Is the CCSD density matrix that of any state? Nitrogen trichloride (NCl₃) with N–Cl1 at 2.1 Å, (6e, 6o)

The model geometry is C3v, with these bond lengths in Å: each N–Cl 1.76. Angle: Cl1–N–Cl2 108°. From there N–Cl1 is set to 2.1 Å, the pieces moving rigidly. H is the Coulomb Hamiltonian of 6 electrons in the 6 natural orbitals of a ¹A′ CASSCF/cc-pVDZ solution, with 26 inner orbitals (16 a′, 10 a″) kept full. This finite model is defined by its integrals in double precision, and its lower bounds say nothing about the continuum.

Orbitals (Cs labels; main atomic weights):
1 (a″): σ(N–Cl2, N–Cl3); Cl2/Cl3 3p 54%, N 2p 45%
2 (a′): σ(N–Cl2, N–Cl3); N 2p 51%, Cl2/Cl3 3p 44%
3 (a′): σ(N–Cl1); Cl1 3p 50%, N 2p 48%
4 (a′): σ*(N–Cl1); Cl1 3p 45%, N 2p 44%
5 (a′): σ*(N–Cl2, N–Cl3); Cl2/Cl3 3p 48%, N 2p 34%
6 (a″): σ*(N–Cl2, N–Cl3); N 2p 48%, Cl2/Cl3 3p 44%

The determinant Φ with occupations |222000⟩ lies at −1432.7676 hartree. E is H's lowest singlet eigenvalue, in millihartree (mEh) from there, and −E will be called the correlation energy. Which positivity conditions do the CCSD moments break, and does that take the CCSD energy below E?

Energy bounds are rounded outwards (lower ones down, upper ones up), and the Hartree–Fock, MP2, CCSD and CCSD(T) energies towards E. The bounds' gaps, and the percentages that follow, come from the printed numbers.

⟨H⟩ is linear in the one- and two-electron density matrices (the moments), so its minimum under conditions that every state obeys is a lower bound, here certified in interval arithmetic. The minimizing moments are called the optimum. With annihilators a, occupations n = a†a and their total N, ⟨B†B⟩ ≥ 0 for any linear combination B of monomials aa (D), a†a† (Q) or a†a (G). For aaa (T1) or a†aa (T2), the three-electron terms cancel in ⟨B†B + BB†⟩ ≥ 0. The moments are spin-invariant, and obey the sum rules ⟨X(N − 6)⟩ = ⟨XS_z⟩ = 0 for X = 1 or a†a.

Full CI (95 ¹A′ functions) gives a state Ψ with the leading weights |222000⟩ 0.882, |220200⟩ 0.061, |112011⟩ 0.017, |202020⟩ 0.010, |022002⟩ 0.0083, |211110⟩ 0.0066. Ψ proves E ≤ −128.497 and is numerically exact, so a lower bound's gap to that is its own slack. MP2, CCSD (iterated from the CISD amplitudes) and CCSD(T) are floating-point values for the same H, on the restricted Hartree–Fock solution that Φ relaxes to. Its HOMO–LUMO gap is 0.55 hartree. In mEh from Φ, it lies at −0.585, MP2 at −104.226, CCSD at −126.705 and CCSD(T) at −127.628.

The CCSD moments are symmetrized matrix elements between its left (Λ) and right states. They obey the sum rules and give its energy, but since the two states differ, squares need not be positive. Like the optima, they are uncertified. In this selection, n with no arrow counts both spins, and S is an orbital's spin.
rounded mean of | Ψ | CCSD | DQG+T1+T2 | DQG
n₁ | 1.950 | 1.952 | 1.949 | 1.946
n₂ | 1.946 | 1.947 | 1.945 | 1.938
n₃ | 1.857 | 1.861 | 1.856 | 1.849
n₄ | 0.144 | 0.140 | 0.145 | 0.151
n₅ | 0.056 | 0.054 | 0.057 | 0.062
n₆ | 0.047 | 0.045 | 0.048 | 0.053
a†₄↑a†₄↓a₃↓a₃↑ | −0.243 | −0.242 | −0.243 | −0.252
a†₅↑a†₅↓a₂↓a₂↑ | −0.107 | −0.107 | −0.108 | −0.122
a†₆↑a†₆↓a₁↓a₁↑ | −0.096 | −0.095 | −0.097 | −0.108
S₁·S₂ | −0.012 | −0.012 | −0.013 | −0.013
S₅·S₆ | −0.012 | −0.012 | −0.012 | −0.014

An eigenvalue is the least value of a condition's mean square over B with coefficients of norm 1. For the CCSD moments:
condition | eigenvalue | its operator B
D | −0.00038 | 0.57 a₅↓a₄↑ − 0.57 a₅↑a₄↓ − 0.55 a₄↓a₄↑ − 0.16 a₃↓a₃↑ + …
Q | −0.00037 | 0.80 a†₃↑a†₃↓ − 0.40 a†₂↑a†₂↓ − 0.24 a†₂↑a†₃↓ + 0.24 a†₂↓a†₃↑ − 0.22 a†₁↑a†₁↓ + …
G | −0.00049 | 0.64 a†₃↑a₄↓ + 0.55 a†₂↑a₅↓ − 0.45 a†₁↑a₆↓ − 0.24 a†₃↑a₅↓ − 0.14 a†₄↑a₃↓ + …
T1 | above −10⁻⁵ | –
T2 | −0.00097 | 0.50 n₄↓a₃↑ + 0.47 n₄↑a₃↑ − 0.35 a†₃↓a₄↓a₄↑ − 0.34 n₃↓a₃↑ + 0.18 n₅↓a₃↑ + …

CCSD violates D, for example on orbitals 3 [σ(N–Cl1)], 4 [σ*(N–Cl1)] and 5 [σ*(N–Cl2, N–Cl3)]. Take B₁ = a₃↓a₃↑, B₂ = a₄↓a₄↑ and B₃ = a₅↓a₅↑.
rounded mean of | Ψ | CCSD
B₁†B₁ = n₃↑n₃↓ | 0.92235 | 0.92453
B₂†B₂ = n₄↑n₄↓ | 0.06504 | 0.06318
B₃†B₃ = n₅↑n₅↓ | 0.01481 | 0.01405
B₁†B₂ = a†₃↑a†₃↓a₄↓a₄↑ | −0.24338 | −0.24162
B₁†B₃ = a†₃↑a†₃↓a₅↓a₅↑ | −0.00646 | −0.00633
B₂†B₃ = a†₄↑a†₄↓a₅↓a₅↑ | 0.00345 | 0.00350
For B = 4B₁ + 15B₂ − 2B₃, the last column gives ⟨B†B⟩ = 16×0.92453 + 225×0.06318 + 4×0.01405 − 120×0.24162 + 16×0.00633 − 60×0.00350 = −0.03894, against 0.14160 in Ψ.

CCSD violates Q, for example on orbitals 2 [σ(N–Cl2, N–Cl3)], 3 [σ(N–Cl1)] and 4 [σ*(N–Cl1)]. Take B₁ = a†₄↑a†₄↓, B₂ = a†₃↑a†₃↓ and B₃ = a†₂↑a†₃↓.
rounded mean of | Ψ | CCSD
B₁†B₁ = (1−n₄↑)(1−n₄↓) = 1 − n₄↑ − n₄↓ + n₄↑n₄↓ | 0.92063 | 0.92280
B₂†B₂ = (1−n₃↑)(1−n₃↓) = 1 − n₃↑ − n₃↓ + n₃↑n₃↓ | 0.06524 | 0.06344
B₃†B₃ = (1−n₂↑)(1−n₃↓) = 1 − n₂↑ − n₃↓ + n₂↑n₃↓ | 0.00539 | 0.00310
B₁†B₂ = a₄↓a₄↑a†₃↑a†₃↓ = a†₃↑a†₃↓a₄↓a₄↑ | −0.24338 | −0.24162
B₁†B₃ = a₄↓a₄↑a†₂↑a†₃↓ = a†₂↑a†₃↓a₄↓a₄↑ | −0.00255 | −0.00174
B₂†B₃ = −(1 − n₃↓)a†₂↑a₃↑ | 0.00190 | 0.00165
For B = 4B₁ + 15B₂ − 5B₃, the last column gives ⟨B†B⟩ = 16×0.92280 + 225×0.06344 + 25×0.00310 − 120×0.24162 + 40×0.00174 − 150×0.00165 = −0.05600, against 0.15523 in Ψ.

CCSD violates G, for example on orbitals 1 [σ(N–Cl2, N–Cl3)], 3 [σ(N–Cl1)], 4 [σ*(N–Cl1)] and 6 [σ*(N–Cl2, N–Cl3)]. Take B₁ = a†₄↑a₁↓ and B₂ = a†₃↑a₆↓.
rounded mean of | Ψ | CCSD
B₁†B₁ = n₁↓(1−n₄↑) = n₁↓ − n₁↓n₄↑ | 0.90716 | 0.90800
B₂†B₂ = (1−n₃↑)n₆↓ = n₆↓ − n₃↑n₆↓ | 0.00381 | 0.00177
B₁†B₂ = a†₁↓a₄↑a†₃↑a₆↓ = a†₁↓a†₃↑a₆↓a₄↑ | 0.04314 | 0.04133
In the last column the cross term's size exceeds the Cauchy–Schwarz limit √(0.90800×0.00177) = 0.04009. For B = B₁ − 20B₂, ⟨B†B⟩ = 0.90800 + 400×0.00177 − 40×0.04133 = −0.03720, against 0.70556 in Ψ.

The lower bounds L are:
conditions | L | gap over −E | seconds
DQ | −600.340 | 367% | 0.1
DQG | −136.178 | 6.0% | 0.2
DQG+T1 | −131.507 | 2.3% | 0.3
DQG+T1+T2 | −129.161 | 0.52% | 1.1
Each comes with an identity ⟨H⟩ − L = a sum of squares, which holds for any moments that obey the sum rules. Split by condition, the certificates found give, in mEh:
certificate | moments | D | Q | G | T1 | T2 | rounding | ⟨H⟩ − L
DQ | Ψ | 265.243 | 206.600 | – | – | – | 0.000 | 471.843
DQ | CCSD | 265.910 | 207.726 | – | – | – | −0.001 | 473.635
DQG | Ψ | 0.890 | 1.066 | 5.724 | – | – | 0.001 | 7.681
DQG | CCSD | 0.708 | 1.002 | 7.764 | – | – | −0.001 | 9.473
DQG+T1 | Ψ | 0.089 | 0.051 | 2.550 | 0.319 | – | 0.001 | 3.010
DQG+T1 | CCSD | 0.014 | 0.011 | 4.421 | 0.356 | – | 0.000 | 4.802
DQG+T1+T2 | Ψ | 0.001 | 0.002 | 0.352 | 0.005 | 0.304 | 0.000 | 0.664
DQG+T1+T2 | CCSD | 0.002 | 0.002 | 1.576 | 0.007 | 0.869 | 0.000 | 2.456

CCSD is at least 1.792 mEh above E (about 1.4% of −E), although no state has its moments. CCSD(T) is at least 0.869 mEh above E (about 0.68% of −E). MP2 is at least 24.271 mEh above E (about 19% of −E).